Lower bounds from smaller clusters, for ⁷Li p̄ π⁻ μ⁻

Four point charges move in continuous three-dimensional space, with H = Σ pᵢ²/2mᵢ + Σᵢ<ⱼ qᵢqⱼ/rᵢⱼ and ħ = 1. Particles 1 to 4 are ⁷Li, p̄, π⁻, μ⁻, with charges +3, −1, −1, −1 and masses 61.84, 8.88, 1.321, 1 in muon masses, so that energies are in muonic hartree. Only Coulomb forces act, and nothing decays. E is the bottom of the spectrum, at zero total momentum. Labels such as 12 name groups of particles. Bound E by splitting H.

Bounds are rounded outwards (lower ones down, upper ones up), with each ν in the sums over pairs rounded down. Gaps, and percentages of them, come from the printed numbers.

If H is split into pieces, E is at least the sum of their ground energies. An attraction −g/r with kinetic energy νk²/2, where the momentum k is conjugate to the separation, has the ground energy −g²/(2ν). An isolated pair has ν = 1/mᵢ + 1/mⱼ:
attracting pairs | g | ν | energy alone
12 | 3 | 1/61.84 + 1/8.88 | −34.94
13 | 3 | 1/61.84 + 1/1.321 | −5.820
14 | 3 | 1/61.84 + 1 | −4.428

Drop the repulsions (23, 24, 34) and divide each particle's kinetic energy equally among its attractions. Rounded down, the pairs get ν₁₂ = 0.1180; ν₁₃ = 0.7623; ν₁₄ = 1.005, so E ≥ −½[9/0.1180 + 9/0.7623 + 9/1.005] ≥ −48.52. Better, particle 1 gives all to 12. Then ν₁₂ = 0.1287; ν₁₃ = 0.7570; ν₁₄ = 1, and E ≥ −½[9/0.1287 + 9/0.7570 + 9/1] ≥ −45.41.

At zero total momentum p₁ can be eliminated, and any combination Σcₙpₙ with cⱼ − cᵢ = 1 (and c₁ = 0) is conjugate to the separation of i and j. A semidefinite program picks
k₁₂ = p₂ + 0.108p₃ + 0.111p₄, ν₁₂ = 0.1287
k₁₃ = 0.003p₂ + p₃ + 0.011p₄, ν₁₃ = 0.771
k₁₄ = 0.002p₂ + 0.006p₃ + p₄, ν₁₄ = 1.014
To three decimals, Σνk² is 0.129p₂² + 0.773p₃² + 1.016p₄² + 0.032p₂·p₃ + 0.033p₂·p₄ + 0.032p₃·p₄, and twice the kinetic energy is 0.129p₂² + 0.773p₃² + 1.016p₄² + 0.032p₂·p₃ + 0.032p₂·p₄ + 0.032p₃·p₄. Unrounded, the latter minus the former is positive semidefinite. So E ≥ −½[9/0.1287 + 9/0.771 + 9/1.014] ≥ −45.24.

A triple can also keep part of a repulsion. Each takes a positive part of the kinetic form, which fixes its three ν (rounded here, with their shares of the isolated values; the rest of each is spent in triples that lack that pair). Its energy is at least inf (hφ)/φ for its Hamiltonian h and any φ > 0 (Barta). Here log φ is a polynomial of 255 terms in compactified distances, and Bernstein expansions verify the infimum. With optimized shares:
123: potential −2.1/r₁₂ − 1.44/r₁₃ + 1/r₂₃, with ν₁₂ = 0.09013 (70%), ν₁₃ = 0.20868 (27%), ν₂₃ = 0.26998 (31%). Its pair 12 alone would have −24.46, and the triple is above −25.034.
124: potential −0.9/r₁₂ − 1.29/r₁₄ + 1/r₂₄, with ν₁₂ = 0.03866 (30%), ν₁₄ = 0.21491 (21%), ν₂₄ = 0.23262 (21%). Its pair 12 alone would have −10.48, and the triple is above −10.718.
134: potential −1.56/r₁₃ − 1.71/r₁₄ + 1/r₃₄, with ν₁₃ = 0.5643 (73%), ν₁₄ = 0.7999 (79%), ν₃₄ = 1.2942 (74%). Its pair 13 alone would have −2.156, and the triple is above −2.716.
So E ≥ −25.034 − 10.718 − 2.716 ≥ −38.47.

From above, 200 correlated Gaussians give E ≤ −38.34, in ball arithmetic. Relative to that energy:
pieces | E ≥ | gap | seconds
pairs, equal shares | −48.52 | 27% | –
pairs, tuned shares | −45.41 | 18% | –
pairs, mixed momenta | −45.24 | 18% | 0.03
triples | −38.47 | 0.34% | 64
Thus −38.47 ≤ E ≤ −38.34, from the row for triples. Triples close 98% of the gap that pairs leave.

The rest is uncertified. The triples' own trial energies add up to −38.37, so up to about 77% of their gap comes from bounding them, and the rest from the splitting. With the repulsions dropped, the best triples would give about −45.2. In the Gaussian state the repulsion is 2.37 (23), 1.51 (24) and 1.05 (34), or 71% of the pairs' gap of 6.90. Each triple's mean in that state exceeds its bound. The last column is the loss, relative to |E|, of the best splitting without that triple and its copies.
triple | mean | excess, over all copies | loss without it
123 | −24.968 | 0.066 | 7.9%
124 | −10.680 | 0.038 | 5.5%
134 | −2.701 | 0.015 | 3.2%

The relaxations' optimal ⟨1/r⟩, beside the Gaussian state's:
pairs | coupling | pairs' optimum | triples' optimum | Gaussians
12 | −3 | 23.3 | 23 | 23.3
13 | −3 | 3.89 | 2.4 | 2.43
14 | −3 | 2.96 | 1.5 | 1.52
23 | +1 | dropped | 2.4 | 2.37
24 | +1 | dropped | 1.5 | 1.51
34 | +1 | dropped | 1.0 | 1.05